4 + 4 unequal charges on the sphere S² with the Coulomb repulsion 1/r

8 classical particles lie on the unit sphere in ℝ³: 4 of kind A with charge q = 1 and 4 of kind B with charge q = 6. A pair at chord distance r has the energy qq′ times 1/r. Enclose the lowest total energy E₀.

Bounds are rounded outwards (lower ones down, upper ones up). Unless stated otherwise, gaps come from the printed bounds, and shares of the gap are rounded so that they add up.

With t = x·y = 1 − r²/2, two unit charges have f(t) = 1/(2 − 2t)^(1/2). The zonal polynomials of S² are P₁ = t, P₂ = (3t² − 1)/2, P₃ = (5t³ − 3t)/2, P₄ = (35t⁴ − 30t² + 3)/8, … By the addition theorem, Σ_ij z_i z_j P_k(t_ij) ≥ 0 for any weights z.

First take z = q. Then any h = Σ c_k P_k ≤ f with c₁, c₂, … ≥ 0 gives E₀ ≥ [784c₀ − 148h(1)]/2, as Σq = 28 and Σq² = 148. That is the Delsarte–Yudin problem for M = 196/37 ≈ 5.297 equal particles. If their low multipoles vanished, a particle's partners would have Σ t^j = M⟨t^j⟩ − 1, with the uniform average ⟨t^j⟩, that is −1, 0.7658, −1, … The best h of degree m touches f at the nodes t of their Gauss or Radau rule, with weights w, and proves 74 Σ w f. The table uses the unrounded t and w.
m | t (w) | f(t) | lower bound
1 | −0.233 (4.3) | 0.6369 | 202.52
2 | −1 (0.75), −0.071 (3.55) | 0.5000, 0.6833 | 207.13

A single h touches f at the same t for all pairs, whatever their charges. Instead give pairs of the kinds a and b their own h_ab = c_ab + Σ G_k[a, b] P_k ≤ f. If the matrices G_k are positive semidefinite, each multipole term T_k = ½ Σ_ij q_i q_j G_k[a_i, a_j] P_k(t_ij) is nonnegative, and E is a constant plus Σ_pairs qq′(f − h_ab) + Σ T_k. A certificate of degree 3, checked in interval arithmetic, is
h_AA = 0.81066 + 0.6166 P₁ + 0.4366 P₂ + 0.28 P₃
h_AB = 0.79834 + 0.447 P₁ + 0.1932 P₂ + 0.045 P₃
h_BB = 0.74576 + 0.3241 P₁ + 0.0855 P₂ + 0.0073 P₃
The G_k pass an exact positivity test, with determinants 3.1×10⁻⁵, 3.1×10⁻⁶, 1.9×10⁻⁵. The constant is qq′c_ab for each pair, less ½q² Σ_k G_k[a, a] for each particle:
E₀ ≥ 6 × 0.81066 + 96 × 0.79834 + 216 × 0.74576 − 2 × 1.3332 − 72 × 0.4169 = 209.90556.

Semidefinite programs give the best certificates. The middle columns are the dual optimum's nearest shell with at least 0.05 partners, as t (partners), and are uncertified.
degree | A around A | A around B | B around B | lower bound | seconds
1 | 0.117 (3) | −0.076 (4) | −0.311 (3) | 203.37 | 0.05
2 | 0.481 (3) | 0.194 (2.9) | −0.238 (2.78) | 209.01 | 0.07
3 | 0.698 (0.94) | 0.253 (3.06) | −0.257 (2.72) | 209.918 | 0.09
4 | 0.686 (1.14) | 0.258 (2.95) | −0.25 (2.72) | 210.001 | 0.1
7 | 0.684 (0.54) | 0.293 (2.97) | −0.254 (2.58) | 210.187 | 0.2
14 | 0.684 (0.53) | 0.293 (2.97) | −0.254 (2.58) | 210.187 | 0.4

The best of 800 numerical descents (point group Td) has its nearest pairs in these ranges (up to four in a row).
pairs | t (partners) | energy of all such pairs
A around A | −0.33 (3) | 3.6742
A around B | 0.33 (3), −1 (1) | 74.3538
B around B | −0.33 (3) | 132.2724
So 210.187 ≤ E₀ ≤ 210.301. Relative to the correlation energy (the 107.7 saved over random positions), the gap is 2.9% with a single h of degree 2, and with matrices 6.4% at degree 1, 1.2% at 2, 0.36% at 3, 0.28% at 4, 0.11% at 7 and 0.11% at 14.

From unrounded values, the last gap comes from T₄ (46%), f − h on BB pairs (22%), f − h on AB pairs (19%), T₃ (11%) and other terms, each no larger (2% in all). In the degree-14 certificate, the top eigenvectors of G₁, G₂, …, times the charges, weight a B 4.22, 2.57, 0.9, −0.58, −1.54, −1.17 times as much as an A, against the charge ratio 6.